The ground-state spin of Fe₁₁ as an 11-site fragment of the kagome lattice

All 11 sites are Fe³⁺ (s = 5/2). H = Σ J Sᵢ·Sⱼ over 14 bonds (model values, cm⁻¹):
J = 20 on 1–2, 1–7, 2–3, 2–7, 3–4, 3–8, 4–5, 4–8, 5–6, 5–9, 6–9, 8–10, 8–11, 10–11
Without diagonalizing, which total spin from 1/2 to 55/2 has the least energy E(S)? M is the total Sᶻ.

Bounds are rounded outwards (lower ones down, upper ones up). Differences and the percentage come from the printed bounds.

Lieb–Mattis fails on the loop 1–2–7–1, with its 3 antiferromagnetic bonds. A best collinear state turns 2, 5, 8 down and frustrates 1–7, 3–4, 6–9, 10–11, for an energy −1750 + 2×500 = −750 and |M| = 25/2. Others tie with it at |M| = 5/2 and 15/2. A matrix-product state certifies E(3/2) ≤ −1229.4. Any sector with a lower bound above that is out.

Split H − 50M into solvable pieces, whose minima add up to a lower bound. S(A) sums the spins on the sites A, and a ⊗ b → c gives the sizes of two spins and of their sum. M′ is a piece's own M:
  20 S₂·S₃ is least at 5/2 ⊗ 5/2 → 0: 20×(−8.75) = −175; likewise S₄·S₅
  10 S(1,2,7)² − 50M′ is least at spin 3/2: 10×3.75 − 50×(3/2) = −37.5; likewise S(5,6,9)²
  10 S(3,4,8)² − 50M′ is least at spin 3/2: 10×3.75 − 50×(3/2) = −37.5
  10 S(8,10,11)² − 50M′ is least at spin 3/2: 10×3.75 − 50×(3/2) = −37.5
The pieces' fields total 50 on 1…7, 9, 10, 11; 2×50 = 100 on 8. The field in excess on single spins costs at most 50×(5/2) = 125. Subtract the squares' s(s+1) terms, 1050. The sum is −2×175 − 2×37.5 − 37.5 − 37.5 − 125 − 1050 = −1675, so at M = S, E(S) ≥ −1675 + 50S. That reaches −1229.4 at S ≈ 8.91, and excludes S ≥ 19/2.

A moment bound minimizes ⟨H⟩ requiring only ⟨O†O⟩ ≥ 0 for spin polynomials O of a given degree (at degree 3, scalars and vectors on connected sites), and that S² acts as S(S+1) in the moments used. Optimality adds two facts about a sector's lowest state: ⟨[H, Sᵢ·Sⱼ×Sₖ]⟩ = 0, and ⟨[O, [H, O]]⟩ ≥ 0 for O = Σ c Sᵢ·Sⱼ. Certified bounds on E(S) (costs are for S = 3/2), with a dash where one wasn't run:
S | multiplets | degree 1 (18 moments, <0.1 s) ≥ | degree 2 (326, 0.3 s) ≥ | + optimality (326, 0.4 s) ≥ | + degree 3 (792, 1 s) ≥ | trial ≤
1/2 | 727,650 | −1389.1 | −1238.8 | −1236.5 | −1230.3 | −1228.2
3/2 | 1,394,855 | −1397.4 | −1239.8 | −1238.1 | −1231.9 | −1229.4
5/2 | 1,949,156 | −1400.1 | −1236.0 | −1234.3 | −1228.3 | −1218.9
7/2 | 2,352,680 | −1397.5 | −1227.3 | – | – | –
9/2 | 2,586,220 | −1389.9 | −1213.4 | – | – | –
11/2 | 2,650,165 | −1377.2 | −1194.1 | – | – | –
13/2 | 2,562,406 | −1359.6 | −1169.5 | – | – | –
15/2 | 2,353,890 | −1336.9 | −1139.6 | – | – | –
17/2 | 2,062,830 | −1309.2 | −1104.4 | – | – | –
The spins not listed are already excluded.

Degree 1 removes none; degree 2 removes S = 7/2 to 17/2; optimality removes none; degree 3 removes S = 5/2. E(3/2) is enclosed to 2.5 cm⁻¹ (0.20% of 1229.4). The bounds don't decide between S = 1/2 and 3/2. The trial energy for S = 1/2 is 1.2 cm⁻¹ above that for 3/2, and E(1/2) is enclosed to 2.1. The collinear 5/2, 15/2 and 25/2 are ruled out.

Uncertified mean ⟨Sᶻᵢ⟩ at M = S = 3/2 in the last relaxation (trial state in brackets): 0.34 (0.36) on {1,6,7,9}, −0.66 (−0.70) on {2,5}, 0.71 (0.77) on {3,4}, −1.38 (−1.41) on {8}, 0.71 (0.67) on {10,11}. Over all sites they add up to M, apart from rounding.